Covering a molecule with small reduced density matrices: 10 electrons in 8 orbitals of the anion C[C-]=C=O with its C3–O bond stretched to 2.60 Å

The anion C₃H₃O⁻ (SMILES C[C-]=C=O, with its heavy atoms numbered from the left), with its C3–O bond stretched from 1.24 to 2.60 Å. Its heavy atoms lie in the xy plane. Bond lengths in Å: C2–C3 1.22. We keep 10 electrons in 8 localized RHF/6-31G* orbitals, and freeze the other 20. Filled in the mean field: 1 = sp(C3), 2 = p(O), 3 = pz(O), 4 = π(C2–C3), 5 = πz(C2–C3). Empty: 6 = p′(O), 7 = π*(C2–C3), 8 = πz*(C2–C3).

H = Σ h_pq E_pq + ½ Σ (pq|rs)(E_pq E_rs − δ_qr E_ps), where E_pq = a_p†a_q + b_p†b_q, and a and b annihilate up and down electrons. Our bounds are for this finite model, defined by these rounded integrals, with h_pq = h_qp, (pq|rs) = (qp|rs) = (rs|pq) and all others zero. Repulsion integrals under 4 were replaced by their mean field. All energies are in millihartree.
h11 = −3238, h22 = −3675, h33 = −3675, h44 = −2758, h55 = −2774, h66 = −3697, h77 = −2598, h88 = −2574, h14 = −23, h16 = 139, h17 = 15, h24 = −5, h27 = −30, h35 = −6, h38 = −30, h46 = 37, h47 = 254, h58 = 251, h67 = 16
(11|11) = 569, (11|22) = 276, (11|33) = 276, (11|44) = 348, (11|55) = 356, (11|66) = 334, (11|77) = 430, (11|88) = 424, (22|22) = 790, (22|33) = 711, (22|44) = 158, (22|55) = 159, (22|66) = 676, (22|77) = 175, (22|88) = 173, (33|33) = 790, (33|44) = 157, (33|55) = 159, (33|66) = 676, (33|77) = 175, (33|88) = 173, (44|44) = 472, (44|55) = 431, (44|66) = 189, (44|77) = 473, (44|88) = 440, (55|55) = 472, (55|66) = 191, (55|77) = 440, (55|88) = 476, (66|66) = 720, (66|77) = 217, (66|88) = 214, (77|77) = 520, (77|88) = 478, (88|88) = 519
(14|14) = 21, (15|15) = 22, (16|16) = 76, (17|17) = 52, (18|18) = 50, (23|23) = 39, (26|26) = 37, (36|36) = 37, (45|45) = 20, (47|47) = 129, (48|48) = 15, (57|57) = 13, (58|58) = 129, (67|67) = 6, (68|68) = 6, (78|78) = 21
(11|16) = 92, (11|47) = −112, (11|58) = −113, (11|67) = −4, (22|14) = 8, (22|16) = −125, (22|17) = −4, (22|27) = 14, (22|38) = 12, (22|46) = −17, (22|47) = −29, (22|58) = −29, (22|67) = −4, (33|14) = 8, (33|16) = −125, (33|17) = −4, (33|27) = 12, (33|38) = 14, (33|46) = −17, (33|47) = −29, (33|58) = −29, (33|67) = −4, (44|14) = −5, (44|16) = 64, (44|27) = −4, (44|46) = 11, (44|47) = 26, (44|58) = 21, (55|16) = 66, (55|38) = −4, (55|46) = 10, (55|47) = 14, (55|58) = 18, (66|14) = 9, (66|16) = −117, (66|17) = −4, (66|27) = 10, (66|38) = 10, (66|46) = −17, (66|47) = −42, (66|58) = −43, (66|67) = −5, (77|14) = −4, (77|16) = 87, (77|27) = −4, (77|38) = −4, (77|46) = 10, (77|47) = −20, (77|58) = −17, (88|16) = 85, (88|27) = −4, (88|38) = −4, (88|46) = 10, (88|47) = −11, (88|58) = −14
(12|26) = −10, (13|36) = −10, (14|17) = −31, (14|46) = 6, (14|67) = −10, (15|18) = −31, (15|56) = 7, (15|68) = −10, (16|27) = −4, (16|38) = −4, (16|46) = 7, (16|47) = −28, (16|58) = −28, (17|46) = −9, (17|47) = −6, (17|67) = 17, (18|48) = −4, (18|56) = −9, (18|68) = 17, (45|78) = 17, (47|58) = 102, (48|57) = 13, (58|67) = 4

We want to raise a lower bound on the energy E of the lowest singlet by treating small clusters of orbitals exactly. Which clusters should they be, and how much does it matter that they agree where they overlap? The variational 2-RDM (two-electron reduced density matrix) lower bound, or bootstrap, is a semidefinite program. Its unknowns are the one- and two-body moments (expectation values), and it minimizes ⟨H⟩ under conditions that the true state meets. The moments that it finds, the minimizer, need not be those of any state. They can be taken real, and averaged over spin rotations and the changes of orbitals' signs that leave H unchanged. We start with the sum rules ⟨N⟩ = 10, ⟨E_pq N⟩ = 10⟨E_pq⟩ and ⟨S²⟩ = 0, and with ⟨O†O⟩ ≥ 0 for every O that removes two electrons (the P condition), adds two (Q) or moves one (G). At each step we try several further conditions, and keep the cheapest that gains at least two thirds as much as the best.

For orbital 1, say, α1 = a1†a1, β1 = b1†b1, α1′ = 1 − α1, n1 = E11, m1 = 2 − n1, S1 is its spin, and z1, s1 and d1 project on zero, single and double occupation. A configuration lists the number of electrons in each orbital. The upper bound comes from a trial state, here the lowest singlet eigenvector, at −17321.149. Its main configurations, with their weights rounded down, are 22222000 82.9%, 20222200 4.8%, 22022200 4.4%, 22211011 1.6%, 22202020 1.2%, 22220002 1.2%. Numbers are computed in floating point unless they are called proved. Proved bounds are rounded outwards. Unproved energies and gains can be off by 1 in their last digit, as we round them so that they add up. Working uses the printed numbers, an expectation value given without working uses the unrounded moments, and a 0 may be a small number rounded.

Step 1. P, Q and G give −17356.259, which leaves a gap of 35.110. We show a few of the moments, rounded, in units of 10⁻³. We mostly pick ones that differ a lot from the trial state's, or that a test below depends on.
moment | meaning | trial state | minimizer
d8 | πz*(C2–C3) doubly occupied | 17 | 38
m1 | holes in sp(C3) | 40 | 135
n6 | electrons in p′(O) | 230 | 457
m1n8 | holes in sp(C3) times electrons in πz*(C2–C3) | 14 | 120
m5n8 | holes in πz(C2–C3) times electrons in πz*(C2–C3) | 85 | 150
S1·S8 | spin correlation of sp(C3) and πz*(C2–C3) | 1 | 12
E61 | an electron from sp(C3) to p′(O) | −101 | −89
Against the trial state, the minimizer changes the terms of H that move no electrons by +28.97. Among the others, it saves most on moving an electron from sp(C3) to p′(O) (−21.02), then two electrons from π(C2–C3) and πz(C2–C3) to π*(C2–C3) and πz*(C2–C3) (−10.38), then a pair from sp(C3) to p′(O) (−6.90).
With K = n6 + n7 + n8 electrons excited, ⟨K(K − 1)⟩/⟨K⟩ would be 1 for double excitations alone. It is 1.16 in the trial state and 1.74 in the minimizer, whose excitations come in larger bunches.

Erdahl's T1 condition is ⟨O†O + OO†⟩ ≥ 0 for any sum O of products of three annihilators. The three-body terms cancel. T2 is like T1, but for products of a creator followed by two annihilators. The negative eigenvalues of the whole T1 matrix, over spin orbitals, add up to −752 in those units, with most weight on products of the orbitals 158 (11%), 147 (10%), 458 (7%) and 457 (7%). Those of T2 add up to −3794, led by 6†18 (3%), 6†17 (3%), 7†58 (3%) and 1†16 (3%).

To find the numbered tests, we scan thousands of simple inequalities at the minimizer, and pick a few that it breaks, favouring short ones with a large estimated gain.

(1) X = α1′ + β5′ − β8 takes integer values, so X(X − 1) ≥ 0.
⟨½X(X − 1)⟩ = ⟨β8 + α1′β5′ − α1′β8 − β5′β8⟩ = 47 + 15 − 34 − 42 = −14, which is impossible. The trial state gives 2.6.

(2) W = S5·S8 − 3 S1·S8 vanishes unless πz*(C2–C3) has an unpaired electron. If only orbital 5 has one too, W ≥ −¾, and if only 1 has, W ≥ −¾. If both have, W is −½ in the quartet and ½ ± ½√13 in the doublets. So, rounding down, W ≥ −(11/8) s8.
⟨(11/8) s8 + S5·S8 − 3 S1·S8⟩ = (11/8)(18) + (−13) − 3(12) = −24.25, which is impossible. The trial state gives 17.7.

We can ask that a few orbitals have a positive reduced density matrix, with only the electron numbers and spins that the other orbitals can complete. Its higher moments are new unknowns, shared with any other condition on those orbitals.
A condition's cost is its number of Lagrange multipliers: one for an equation or inequality, and r(r + 1)/2 for each spin block with r rows, which makes 6304 for P, Q and G. Its least eigenvalue is that of its matrix at the current minimizer, in the moments' units, with a row for each distinct product of operators. Its gain is the rise in the bound when we add it and solve again. A density matrix has a row for each allowed state. Higher moments are chosen to make the least eigenvalue as large as possible, even where kept conditions share them.
We rank the small sets of orbitals by an estimate of their gain, and try the leading ones and a few others.
condition | cost | least eigenvalue | gain
density matrix of {1,2,7} | 105 | −1.1 | 0.709
density matrix of {1,5,8} | 105 | −1.4 | 3.568
density matrix of {1,7,8} | 105 | −1.2 | 1.653
density matrix of {4,7,8} | 105 | −1.2 | 2.498
density matrix of {5,7,8} | 105 | −1.3 | 2.759
We keep the density matrix of {1,5,8}, and the gap falls to 31.542.

T2′ extends T2 by letting each of its two squares add its own single annihilators, on any of the same orbitals, to O. Braces limit O to some orbitals. Doublet or quartet limits O to that spin. Occupation probabilities are only the diagonal of a density matrix: each pattern of up and down electrons on the orbitals gets a nonnegative probability. Three-positivity is ⟨O†O⟩ ≥ 0 for every O with terms of degree one and three, with the three-body moments as new unknowns.
How much of that density matrix was needed? Each of these follows from it, and is tried in its place.
condition | cost | least eigenvalue | gain | part of its gain
occupation probabilities of {1,5,8} | 36 | −0.92 | 2.013 | 56%
T1 on {1,5,8} | 37 | −21 | 3.039 | 85%
quartet T2 on {1,5,8} | 45 | −3.6 | 0.140 | 4%
density matrices of {1,5}, {1,8} and {5,8} | 45 | −3.9 | 0.773 | 22%
T2′ on {1,5,8} | 606 | −16 | 1.387 | 39%
T1 on {1,5,8} plus T2′ on {1,5,8} | 643 | – | 3.041 | 85%
three-positivity on {1,5,8} | 1094 | −14 | 3.329 | 93%

Step 2.
moment | meaning | trial state | minimizer
m1 | holes in sp(C3) | 40 | 132
n6 | electrons in p′(O) | 230 | 448
m1n7 | holes in sp(C3) times electrons in π*(C2–C3) | 15 | 126
m2n6 | holes in p(O) times electrons in p′(O) | 207 | 299
E61 | an electron from sp(C3) to p′(O) | −101 | −84
⟨K(K − 1)⟩/⟨K⟩ is 1.69, against 1.16 in the trial state.

(3) X = n6 − m2 − m3, the electrons in p(O), pz(O) and p′(O) less 4, takes integer values, so X² ≥ X.
⟨X⟩ = ⟨n6 − m2 − m3⟩ = 448 − 153 − 126 = 169
⟨X²⟩ = ⟨m2 + m3 + n6 + 2 z2 + 2 z3 + 2 d6 + 2 m2m3 − 2 m2n6 − 2 m3n6⟩ = 153 + 126 + 448 + 2(46) + 2(40) + 2(145) + 2(0) − 2(299) − 2(243) = 105
⟨½X(X − 1)⟩ = ½(105) − ½(169) = −32, which is impossible. The trial state gives 8.7.

(4) X = α1′ + β4′ − β7 takes integer values, so X(X − 1) ≥ 0.
⟨½X(X − 1)⟩ = ⟨β7 + α1′β4′ − α1′β7 − β4′β7⟩ = 49 + 15 − 36 − 44 = −16, which is impossible. The trial state gives 2.7.

An independent density matrix keeps its higher moments to itself, which matters only if it has two or more orbitals in common with another.
condition | cost | least eigenvalue | gain if independent | gain
density matrix of {1,4,7} | 105 | −1.6 | – | 4.117
density matrix of {2,3,6} | 105 | −0.29 | – | 2.736
density matrix of {4,7,8} | 105 | −1.4 | – | 2.129
density matrix of {5,6,8} | 105 | −0.50 | 0.094 | 0.153
density matrix of {5,7,8} | 105 | −1.1 | 1.707 | 1.790
We keep the density matrix of {1,4,7}, and the gap falls to 27.425.

Step 3.
moment | meaning | trial state | minimizer
d7 | π*(C2–C3) doubly occupied | 18 | 35
m1 | holes in sp(C3) | 40 | 124
n6 | electrons in p′(O) | 230 | 451
S5·S7 | spin correlation of πz(C2–C3) and π*(C2–C3) | 4 | 19
E61 | an electron from sp(C3) to p′(O) | −101 | −76
⟨K(K − 1)⟩/⟨K⟩ is 1.70, against 1.16 in the trial state.

The negative eigenvalues of T1 add up to −671, led by 458 (9%), 457 (8%), 148 (8%) and 157 (7%). Those of T2 add up to −3595, led by 6†17 (2%), 7†48 (2%), 1†16 (2%) and 8†57 (2%).

(5) The spin of πz(C2–C3) can couple to π*(C2–C3) only while that holds one electron, and S5·S7 is −¾ in a singlet and ¼ in a triplet. So S5·S7 ≤ ¼ s7.
⟨¼ s7 − S5·S7⟩ = ¼(28) − 19 = −12, which is impossible. The trial state gives 2.2.

condition | cost | least eigenvalue | gain if independent | gain
density matrix of {5,7} | 15 | −6.1 | – | 0.559
density matrix of {1,5,7} | 105 | −1.5 | 0.577 | 1.030
density matrix of {2,3,6} | 105 | −0.29 | – | 2.302
density matrix of {2,5,7} | 105 | −1.7 | – | 0.752
density matrix of {4,7,8} | 105 | −1.6 | 1.330 | 1.429
density matrix of {5,7,8} | 105 | −1.5 | 1.494 | 1.595
We keep the density matrix of {2,3,6}, and the gap falls to 25.123.

In one more step we solve with 4 conditions, but the one that we would keep narrows the gap by only 3%. We stop without it.

These three additions cost 315. Leaving out each addition in turn would lose 3.653, 3.683 and 2.302. For comparison, P, Q and G would leave 18.145 with all of T1 at a cost of 15792, or 7.119 with all of T2′ at a cost of 164856.

For the conditions that we kept, the Lagrange multipliers write H as a constant plus terms with nonnegative expectation values (a sum-of-squares certificate, too long to print). Rounding them and the trial state, checking in exact arithmetic and rounding the result outwards proves −17346.272 ≤ E ≤ −17321.149.
Evaluating the certificate in the trial state shows where the remaining gap is, rounded so as to add up: 1.979 in P, 4.647 in Q, 15.702 in G, 0.702 in the density matrix of {1,5,8}, 0.893 in the density matrix of {1,4,7} and 1.200 in the density matrix of {2,3,6}.